The anatomy of a DQG certificate for triplet BeC, (4e, 6o)

The bond length is set to 1.68 Å. H is the Coulomb Hamiltonian of 4 electrons in the 6 natural orbitals of a ³A₂ CASSCF/cc-pVDZ solution, with 3 inner orbitals (3 a₁) kept full. This finite model is defined by its integrals in double precision, and its lower bounds say nothing about the continuum.

Orbitals (C2v labels; main atomic weights):
1 (a₁): σ; Be 2s 41%, C 2p 36%
2 (b₁), 3 (b₂): C 2pπ
4 (a₁): mixed σ; C 2p 46%, Be 2s 30%
5 (b₁), 6 (b₂): Be 2pπ

The determinant Φ with occupations |211000⟩ and unpaired spins up lies at −52.2405 hartree. E is H's lowest triplet eigenvalue, in millihartree (mEh) from there, and −E will be called the correlation energy. Which spin and symmetry blocks of the D, Q and G conditions carry the lower bound, and which squares hold its slack?

Energy bounds are rounded outwards (lower ones down, upper ones up). The gaps and percentages that follow come from the printed numbers, except the channels' shares in Φ and Ψ, which are rounded to add up to 100%.

⟨H⟩ is linear in the one- and two-electron density matrices (the moments), so its minimum under conditions that every state obeys is a lower bound, here certified in interval arithmetic. The minimizing moments are called the optimum. With annihilators a, occupations n = a†a and their total N, ⟨B†B⟩ ≥ 0 for any linear combination B of monomials aa (D), a†a† (Q) or a†a (G). For aaa (T1) or a†aa (T2), the three-electron terms cancel in ⟨B†B + BB†⟩ ≥ 0. T2′ is ⟨B†B + CC†⟩ ≥ 0, where C is of type a†aa and B adds single annihilators to it. The moments are averaged over the triplet (Φ's and Ψ's below, too), and obey the sum rules ⟨S²⟩ = 2 and ⟨X(N − 4)⟩ = 0 for X = 1 or a†a. So the 4 electrons form 2 singlet and 4 triplet pairs, and the 8 holes 9 and 19. The singlet operators are P(p,q) = (a_p↑a_q↓ + a_q↑a_p↓)/√2, P(p,p) = a_p↑a_p↓ and C(p,q) = (a†_p↑a_q↑ + a†_p↓a_q↓)/√2, and the triplets are represented by R(p,q) = a_p↑a_q↑ and M(p,q) = a†_p↑a_q↓. Each condition thus splits into a singlet and a triplet channel, which are matrices with a row for each operator.

Full CI (28 ³A₂ functions) gives a state Ψ with the leading weights |211000⟩ 0.668, |011200⟩ 0.157, |111100⟩ 0.154, |101110⟩ 0.0062, |110101⟩ 0.0062, |200011⟩ 0.0022 and occupations 1.510, 0.989, 0.989, 0.484, 0.014, 0.014. Ψ proves E ≤ −110.011 and is numerically exact, so a lower bound's gap to that is its own slack. DQG gives E ≥ −119.55 in 0.03 s, a gap of 9.539 mEh, or 8.7% of the correlation energy.

The multipliers found write H − L = Σ w B†B, with L the bound and w ≥ 0 in mEh, up to the sum rules and the spin average. So in Φ the squares add up to −L = 119.55 mEh. These are the largest, with the leading terms of each normalized B (all such details are uncertified).
block | terms of B that annihilate Φ | its other terms | w | ⟨B†B⟩ in Φ | product
G singlet A₁ | 0.53 C(2,5) − 0.53 C(3,6) − 0.47 C(1,4) + … | −0.29 C(4,1) + 0.14 C(2,2) + 0.14 C(3,3) − 0.11 C(1,1) + 0.10 C(5,2) + … | 648 | 0.097 | 62.9
D singlet A₁ | 0.62 P(5,5) + 0.62 P(6,6) + 0.22 P(4,4) + … | 0.23 P(1,1) | 322 | 0.054 | 17.4
D singlet A₁ | 0.79 P(4,4) − 0.28 P(5,5) − 0.28 P(6,6) + … | 0.33 P(1,1) | 80.3 | 0.11 | 8.83
G singlet B₁ | 0.77 C(4,5) − 0.54 C(1,2) + … | 0.29 C(4,2) − 0.07 C(2,1) | 130 | 0.044 | 5.72
That is 79% of the sum.

In Ψ they add up to the gap, and the bound would be exact if every B annihilated Ψ. These are the largest there.
block | terms of B that annihilate Φ | its other terms | w | ⟨B†B⟩ in Ψ | product
G singlet A₁ | 0.53 C(2,5) − 0.53 C(3,6) − 0.47 C(1,4) + … | −0.29 C(4,1) + 0.14 C(2,2) + 0.14 C(3,3) − 0.11 C(1,1) + 0.10 C(5,2) + … | 648 | 0.0040 | 2.59
G triplet A₁ | 0.47 M(2,5) − 0.47 M(3,6) + 0.43 M(5,5) + … | 0.08 M(4,1) + 0.03 M(5,2) − 0.03 M(6,3) − 0.01 M(2,2) − 0.01 M(3,3) | 345 | 0.0067 | 2.31
D singlet A₁ | 0.62 P(5,5) + 0.62 P(6,6) + 0.22 P(4,4) + … | 0.23 P(1,1) | 322 | 0.0029 | 0.934
D triplet A₂ | 0.98 R(5,6) + … | −0.12 R(2,3) | 375 | 0.0015 | 0.563
That is 67% of the sum.

Each channel's share of those two sums, over all its squares before rounding, and the bound without it:
channel | rows | in Φ | in Ψ | E ≥ without it | factor on the gap
D singlet | 21 | 30% | 17% | −146.2 | ×3.79
D triplet | 15 | 2% | 13% | −125.16 | ×1.59
Q singlet | 21 | 3% | 2% | −119.97 | ×1.04
Q triplet | 15 | < 1% | < 1% | −119.55 | ×1.00
G singlet | 36 | 63% | 44% | −240.9 | ×13.7
G triplet | 36 | 2% | 24% | −122.99 | ×1.36

Without the G singlet, the optimum violates G, for example on orbitals 1 [σ], 3 [C 2pπ], 4 [mixed σ] and 6 [Be 2pπ]. Take B₁ = a†₄↓a₁↓, B₂ = a†₁↑a₄↑ and B₃ = a†₃↓a₆↓.
rounded mean of | Ψ | optimum
B₁†B₁ = n₁↓(1−n₄↓) = n₁↓ − n₁↓n₄↓ | 0.702 | 0.758
B₂†B₂ = (1−n₁↑)n₄↑ = n₄↑ − n₁↑n₄↑ | 0.190 | 0.223
B₃†B₃ = (1−n₃↓)n₆↓ = n₆↓ − n₃↓n₆↓ | 0.006 | 0.087
B₁†B₂ = a†₁↓a₄↓a†₁↑a₄↑ = a†₁↑a†₁↓a₄↓a₄↑ | −0.324 | −0.409
B₁†B₃ = a†₁↓a₄↓a†₃↓a₆↓ = a†₁↓a†₃↓a₆↓a₄↓ | −0.013 | −0.166
B₂†B₃ = a†₄↑a₁↑a†₃↓a₆↓ = −a†₃↓a†₄↑a₆↓a₁↑ | 0.009 | −0.012
For B = B₁ + 2B₂ + 2B₃, the last column gives ⟨B†B⟩ = 0.758 + 4×0.223 + 4×0.087 − 4×0.409 − 4×0.166 − 8×0.012 = −0.398, against 0.210 in Ψ.

Without the D singlet, the optimum violates D, for example on orbitals 2 [C 2pπ] and 5 [Be 2pπ]. Take B₁ = a₂↓a₂↑ and B₂ = a₅↓a₅↑.
rounded mean of | Ψ | optimum
B₁†B₁ = n₂↑n₂↓ | 0.000 | 0.020
B₂†B₂ = n₅↑n₅↓ | 0.001 | 0.000
B₁†B₂ = a†₂↑a†₂↓a₅↓a₅↑ | 0.000 | −0.090
In the last column B₂ has a mean square of about zero, which by Cauchy–Schwarz leaves no room for such a cross term. For B = B₁ + B₂, ⟨B†B⟩ = 0.020 + 0.000 − 2×0.090 = −0.160, against 0.001 in Ψ.

Without the D triplet, the optimum violates D, for example on orbitals 2 [C 2pπ] and 5 [Be 2pπ]. For B = a₅↑a₂↑, B†B = n₂↑n₅↑ has the mean 0.001 in Ψ, but −0.009 in that optimum.

Without the G triplet, the optimum violates G, for example on orbital 1 [σ]. For B = a†₁↑a₁↓, B†B = (1−n₁↑)n₁↓ = n₁↓ − n₁↑n₁↓ has the mean 0.084 in Ψ, but −0.025 in that optimum.

Without the Q singlet, the optimum violates Q, for example on orbitals 1 [σ], 2 [C 2pπ] and 4 [mixed σ]. Take B₁ = a†₄↑a†₄↓, B₂ = a†₁↑a†₁↓ and B₃ = a†₂↑a†₂↓.
rounded mean of | Ψ | optimum
B₁†B₁ = (1−n₄↑)(1−n₄↓) = 1 − n₄↑ − n₄↓ + n₄↑n₄↓ | 0.674 | 0.728
B₂†B₂ = (1−n₁↑)(1−n₁↓) = 1 − n₁↑ − n₁↓ + n₁↑n₁↓ | 0.162 | 0.181
B₃†B₃ = (1−n₂↑)(1−n₂↓) = 1 − n₂↑ − n₂↓ + n₂↑n₂↓ | 0.011 | 0.024
B₁†B₂ = a₄↓a₄↑a†₁↑a†₁↓ = a†₁↑a†₁↓a₄↓a₄↑ | −0.324 | −0.345
B₁†B₃ = a₄↓a₄↑a†₂↑a†₂↓ = a†₂↑a†₂↓a₄↓a₄↑ | 0.000 | 0.020
B₂†B₃ = a₁↓a₁↑a†₂↑a†₂↓ = a†₂↑a†₂↓a₁↓a₁↑ | 0.000 | −0.043
For B = B₁ + 2B₂ + 2B₃, the last column gives ⟨B†B⟩ = 0.728 + 4×0.181 + 4×0.024 − 4×0.345 + 4×0.020 − 8×0.043 = −0.096, against 0.070 in Ψ.

Dropping a single symmetry block of G gives these lower bounds, and factors on the gap.
symmetry | rows | singlet | triplet
A₁ | 12 | −239.3 (×13.6) | −122.50 (×1.31)
A₂ | 8 | −120.97 (×1.15) | −119.55 (×1.00)
B₁ | 8 | −122.81 (×1.34) | −119.55 (×1.00)
B₂ | 8 | −122.81 (×1.34) | −119.55 (×1.00)

Adding three-index channels to DQG, one at a time:
added | rows | E ≥ | gap closed | seconds
T1 doublet | 70 | −118.37 | 12% | 0.04
T1 quartet | 20 | −119.55 | 0% | 0.03
T2′ doublet | 222 | −111.386 | 86% | 0.1
T2′ quartet | 90 | −118.23 | 14% | 0.06
all four | 402 | −111.376 | 86% | 0.2